Building a superpotential for a sum of two powers, one function at a time

In the continuum in three dimensions, H = −∇² + V(r) (ħ = 1, mass ½), with V(r) = r + √r. Bound the lowest level E with ℓ = 3 and with ℓ = 6 by factorizing H. Errors are relative to the kinetic energy.

Bounds are rounded outwards (lower ones down, upper ones up). Errors come from the printed numbers, unless stated otherwise.

For ℓ = 3 and any φ(r), let A = d/dr − 4/r + φ. On reduced radial functions H = A†A + L, where L = V + φ′ + 8φ/r − φ², so E ≥ inf L (Barta), as A†A ≥ 0. If the solution of Au = 0 has a finite norm and energy, it gives the upper bound ⟨L⟩. Maximizing inf L is a convex problem. Of 33 candidate terms, each step adds the one that does best and can be rounded and proved in interval arithmetic, with near ties going to the shorter formula. A few of the others, picked by rank, are compared with it, using unrounded and uncertified optima. The tables give each step's bounds, L at a few radii, and the time to round and prove the lower bound. Errors are measured from the middle of the node count's interval.

1. Alone, √r leaves an error of 4.8%. Using r e^(−0.2r) instead would make it 1.5 times as large, and using √(1 + r) instead would make it 1.6 times as large. With φ = 0.8√r, L = 6.8/√r + √r + 0.36r ≥ 6.737, tightest at r ≈ 3.0. Here u = r⁴ exp(−8r^(3/2)/15).
2. Adding r/(100 + r²) removes 95% of the error. That gain would be 97% as large with r/√(100 + r²), under 1% with a constant and under 1% with 1/r. With φ = 0.31√r + 30.15r/(100 + r²), L = 2.635/√r + √r + 0.9039r + 271.35/(100 + r²) − 18.693r^(3/2)/(100 + r²) − 969.3225r²/(100 + r²)² ≥ 6.8274, tightest at r ≈ 2.0 and 3.5. Here u = r⁴ (100 + r²)^(−15.075) exp(−31r^(3/2)/150).
3. Adding r e^(−0.01r²) removes 53% of the error. That gain would be 64% as large with r/√(100 + r²), under 1% with 1/(5 + r) and under 1% with 1/r. With φ = 0.327√r + 65r/(100 + r²) − 0.3595r e^(−0.01r²), L = 2.7795/√r + √r + 0.893071r − 3.2355e^(−0.01r²) + 0.235113r^(3/2) e^(−0.01r²) + 0.00719r²e^(−0.01r²) − 0.12924025r²e^(−0.02r²) + 585/(100 + r²) − 42.51r^(3/2)/(100 + r²) + 46.735r²e^(−0.01r²)/(100 + r²) − 4355r²/(100 + r²)² ≥ 6.8301, tightest at r ≈ 2.3 and 3.8.
4. Adding r e^(−r²) removes 46% of the error. That gain would be 62% as large with r/(4 + r²). With φ = 0.322√r + 65.9r/(100 + r²) − 0.36573r e^(−0.01r²) − 0.063r e^(−r²), φ′ = 0.161/√r − 65.9(10 + r)(r − 10)/(100 + r²)² + 0.0073146(r² − 50)e^(−0.01r²) + 0.063(2r² − 1)e^(−r²) and L ≥ 6.8312, tightest at r ≈ 2.4 and 3.9.

A validated node count gives 6.83247514 < E < 6.83247516, with a kinetic energy near 1.99.
step | lower | error | upper | error | L(1) | L(2.3) | L(3.1) | L(3.9) | L(5) | time
1 | 6.737 | 4.8% | 6.8385 | 0.30% | 8.160 | 6.828 | 6.739 | 6.822 | 7.077 | 8 ms
2 | 6.8274 | 0.26% | 6.83261 | 0.0068% | 6.945 | 6.8284 | 6.8288 | 6.8292 | 6.8819 | 40 ms
3 | 6.8301 | 0.12% | 6.832488 | 0.00065% | 6.985 | 6.8302 | 6.8313 | 6.8302 | 6.8414 | 70 ms
4 | 6.8312 | 0.064% | 6.8324785 | 0.00017% | 6.8354 | 6.8313 | 6.8324 | 6.8313 | 6.8409 | 0.2 s

Refitting without one term multiplies the final unrounded error by 77 (√r), 6.6 (r/(100 + r²)), 3.6 (r e^(−0.01r²)) and 1.9 (r e^(−r²)). At step 3 the dual optimum (uncertified), the lowest-energy distribution that these terms can't rule out, puts probabilities 0.4911, 0.5086 and 0.0003 at r ≈ 2.29, 3.87 and 12.3. Its ⟨r⟩ ≈ 3.10 and ⟨V⟩ ≈ 4.84 compare with the true 3.10 and 4.85.

For ℓ = 6, L = V + φ′ + 14φ/r − φ².

1. Alone, √r leaves an error of 3.0%. Using √(1 + r) instead would make it 1.5 times as large, and using r^(1/4) instead would make it 2.2 times as large. With φ = 0.8√r, L = 11.6/√r + √r + 0.36r ≥ 9.209, tightest at r ≈ 4.6. Here u = r⁷ exp(−8r^(3/2)/15).
2. Adding r e^(−0.05r) removes 98% of the error. That gain would be 98% as large with r e^(−0.0025r²). With φ = 0.208√r + 0.34043r e^(−0.05r), L = 3.016/√r + √r + 0.956736r + 5.10645e^(−0.05r) − 0.0170215r e^(−0.05r) − 0.14161888r^(3/2) e^(−0.05r) − 0.1158925849r²e^(−0.1r) ≥ 9.2886, tightest at r ≈ 3.0 and 4.8. Here u = r⁷ exp(−52r^(3/2)/375 + 136.172e^(−0.05r) + 6.8086r e^(−0.05r)).
3. Adding r/√(1 + r²) removes 70% of the error. That gain would be 56% as large with r e^(−0.2r). With φ = 0.9√r + 0.089r e^(−0.05r) − 0.57663r/√(1 + r²), φ′ = 0.45/√r + 0.00445(20 − r)e^(−0.05r) − 0.57663/(1 + r²)^(3/2) and L ≥ 9.2899, tightest at r ≈ 3.6 and 5.5.

A validated node count gives 9.29045124 < E < 9.29045125, with a kinetic energy near 2.75.
step | lower | error | upper | error | L(2) | L(3.5) | L(4.4) | L(5.4) | L(7) | time
1 | 9.209 | 3.0% | 9.2967 | 0.23% | 10.337 | 9.331 | 9.212 | 9.260 | 9.550 | 8 ms
2 | 9.2886 | 0.067% | 9.290470 | 0.00068% | 9.3080 | 9.2893 | 9.2890 | 9.2901 | 9.3291 | 40 ms
3 | 9.2899 | 0.020% | 9.2904528 | 0.000057% | 9.3371 | 9.28991 | 9.29018 | 9.28991 | 9.29406 | 80 ms

At step 3 the dual optimum (uncertified), the lowest-energy distribution that these terms can't rule out, puts probabilities 0.56 and 0.44 at r ≈ 3.6 and 5.5. Its ⟨r⟩ ≈ 4.44 and ⟨V⟩ ≈ 6.53 compare with the true 4.45 and 6.54.

These factorizations alone put the excitation energy between 2.4574 and 2.4593.